The best shape of cluster for the ionic Hubbard model on the diamond chain at n = 1

Spin-½ electrons move on an infinite one-dimensional lattice with sites A, B and C in each cell. Each cell's bonds, with the far end's cell offset in brackets, are A–B, A–C, B–A(1), C–A(1). Coordination numbers are 4 for A, and 2 for B and C.

  H = −Σ_bonds t T_ij + Σ_sites [(U/2) q_i² + ε q_i],

with T_ij = Σ_σ (c†_iσ c_jσ + h.c.) and q_i = n_i − 1. Here t = 1 and U = 2; ε = 3 on A; ε = −3 on B and C. There is n = 1 electron per site, and e is the ground-state energy per site.

Which of these clusters of six sites gives the highest lower bound on e? Sites are named by position, so B1 is site B of cell 1.
  (a) A0 B0 A1 B1 A2 B2
  (b) B0 C0 A1 B1 A2 B2
  (c) A0 B0 C0 A1 B1 A2
  (d) B0 A1 B1 C1 A2 B2
  (e) A0 B0 C0 A1 B1 C1

Bounds are rounded outwards (lower ones down, upper ones up). Gaps come from the printed numbers.

Averaging a ground state over the lattice's symmetries keeps its energy and gives equivalent terms equal means. The equivalent sites are B ~ C. So if a cluster operator h has the same total coefficient, for each type of term, as one cell of H − μ Σ q_i, then 3e = ⟨h⟩, which is at least the lowest level λ of h over all sectors of particle number and Sᶻ. Each bound has its own best μ, and a cluster's means refer to a mixture of the lowest states of h with the right density. A cell has four bonds, so with the sites numbered as listed, equal weights are:
cluster | bonds | shape | weight of a bond | of a site (A, B)
(a) | 12 23 34 45 56 | path | 4/5 | 1/3, 2/3
(b) | 13 23 34 45 56 | tree | 4/5 | 1/2, 1/2
(c) | 12 13 24 34 45 56 | 4-ring, two dangling sites | 2/3 | 1/3, 2/3
(d) | 12 23 24 35 45 56 | 4-ring, two dangling sites | 2/3 | 1/2, 1/2
(e) | 12 13 24 34 45 46 | 4-ring, two dangling sites | 2/3 | 1/2, 1/2

Upper bounds come from trial states. Uncorrelated sites, filled at random so as to minimize just the on-site terms, have energy −4/3. A Hartree–Fock state in a doubled cell (local spins up to 0.26, hardly any net spin) gives e ≤ −1.8059. Matrix-product states of bond dimension 16 and 40 give e ≤ −1.8112 and −1.8113. A gap is the distance from a lower bound to −1.8113, relative to the energy −4/3 + 1.8113 ≈ 0.4780 gained over the uncorrelated sites.

Each bound is at its best μ. N lists the particle numbers in one optimal mixture, with uncertified probabilities.
cluster | equal weights | optimized weights | gap | N | seconds
(a) | −2.2272 | −2.1405 | 69% | 4 (0.04), 5 (0.95), 6 (0.01) | 0.7
(b) | −2.0614 | −1.9775 | 35% | 5 (0.13), 6 (0.74), 7 (0.13) | 0.7
(c) | −2.0861 | −1.9405 | 27% | 4 (0.36), 5 (0.41), 6 (0.23) | 0.6
(d) | −1.9411 | −1.9274 | 24% | 6 | 0.3
(e) | −1.9345 | −1.8458 | 7.2% | 5 (0.065), 6 (0.869), 7 (0.066) | 0.5

Cluster (e) is best either way. Here a cluster with more bonds always gives the better optimized bound. Reweighting helps (c) most, by 0.1456.

The weights of (a), at μ = −2.64, round to
  h = −0.1 T_12 − 1.04 T_23 − 1.21 T_34 − 0.94 T_45 − 0.71 T_56 − 0.08 q_1² + 0.64 q_3² + 0.44 q_5² + 0.51 q_2² + 1.29 q_4² + 0.2 q_6² + 0.01 q_1 + 3.27 q_3 + 2.36 q_5 − 0.16 q_2 − 0.56 q_4.
With 0, 1, 2, … electrons the lowest levels are about −1.92, −4.32, −5.54, −6.10, −6.417, −6.422, −6.421, −6.35, −6.07, −3.58, −0.56, 3.32, 7.92. The proved minimum gives e ≥ −6.4216/3 ≥ −2.1406. A separate certificate, not shown, has less rounded coefficients, and its own minimum over all particle numbers gives −2.1405.

The weights of (d), at μ = −2.23, round to
  h = −1.12(T_12 + T_56)/2 − 2.88(T_23 + T_24 + T_35 + T_45)/4 + (q_2² + q_5²)/2 + 0.43(q_1² + q_6²)/2 + 1.57(q_3² + q_4²)/2 + 5.23(q_2 + q_5)/2 − 0.2(q_1 + q_6)/2 − 1.34(q_3 + q_4)/2.
The levels are about −0.69, −2.68, −4.37, −5.02, −5.46, −5.752, −5.782, −5.774, −5.69, −3.32, −0.61, 2.92, 6.69. The proved minimum gives e ≥ −5.7823/3 ≥ −1.9275. A separate certificate with less rounded coefficients gives −1.9274.

For (e), at μ = −2.15, h is the sum over rows of the coefficient times the average of the operators.
operators | equal share | mean at equal shares (uncertified) | optimized coefficient, rounded
T_ij, total −4:
  T_12, T_13 | 1/3 | 0.78 | −0.18
  T_24, T_34 | 1/3 | 0.62 | −2
  T_45, T_46 | 1/3 | 0.78 | −1.82
q_i² on A, total 1:
  q_1² | 1/2 | 0.83 | −0.15
  q_4² | 1/2 | 0.73 | 1.15
q_i² on B and C, total 2:
  q_2², q_3² | 1/2 | 0.41 | 1.36
  q_5², q_6² | 1/2 | 0.44 | 0.64
q_i on A, total 5.15:
  q_1 | 1/2 | −0.82 | 0.04
  q_4 | 1/2 | −0.69 | 5.11
q_i on B and C, total −1.7:
  q_2, q_3 | 1/2 | 0.35 | −1.23
  q_5, q_6 | 1/2 | 0.41 | −0.47
The levels are about −0.45, −2.21, −3.75, −4.62, −5.18, −5.539, −5.537, −5.535, −5.490, −5.38, −5.30, −0.35, 6.45. The proved minimum gives e ≥ −5.5393/3 ≥ −1.8465. A separate certificate with less rounded coefficients gives −1.8458. Equal weights let ⟨T_45⟩ exceed ⟨T_24⟩ by 0.16, and the optimum brings both to about 0.65.

The gap 0.0345 of (e) splits among the terms of H by the difference of their uncertified means:
term | coefficient per site | mean in the bound | in the best trial state | part of the gap
T_ij | −4/3 | 0.6490 | 0.5957 | 0.071
q_i² on A | 1/3 | 0.7777 | 0.8032 | 0.009
q_i² on B and C | 2/3 | 0.4100 | 0.4319 | 0.015
q_i on A | 1 | −0.7565 | −0.7864 | −0.030
q_i on B and C | −2 | 0.3783 | 0.3932 | −0.030

Two shapes can share H, each adding its own λ. Pairing (e) with (a), (b), (c) or (d) gains nothing at this precision.

Result: −1.8458 ≤ e ≤ −1.8113, a gap of 7.2%. The lower bound comes from the separate certificate for cluster (e). The best mean-field energy found, −1.8059, is too high by 0.0054 to 0.0399.

With U tripled, the optimized bounds become (a) −1.2033, (b) −1.0950, (c) −0.9772, (d) −0.9614 and (e) −0.9324, so the lead is unchanged.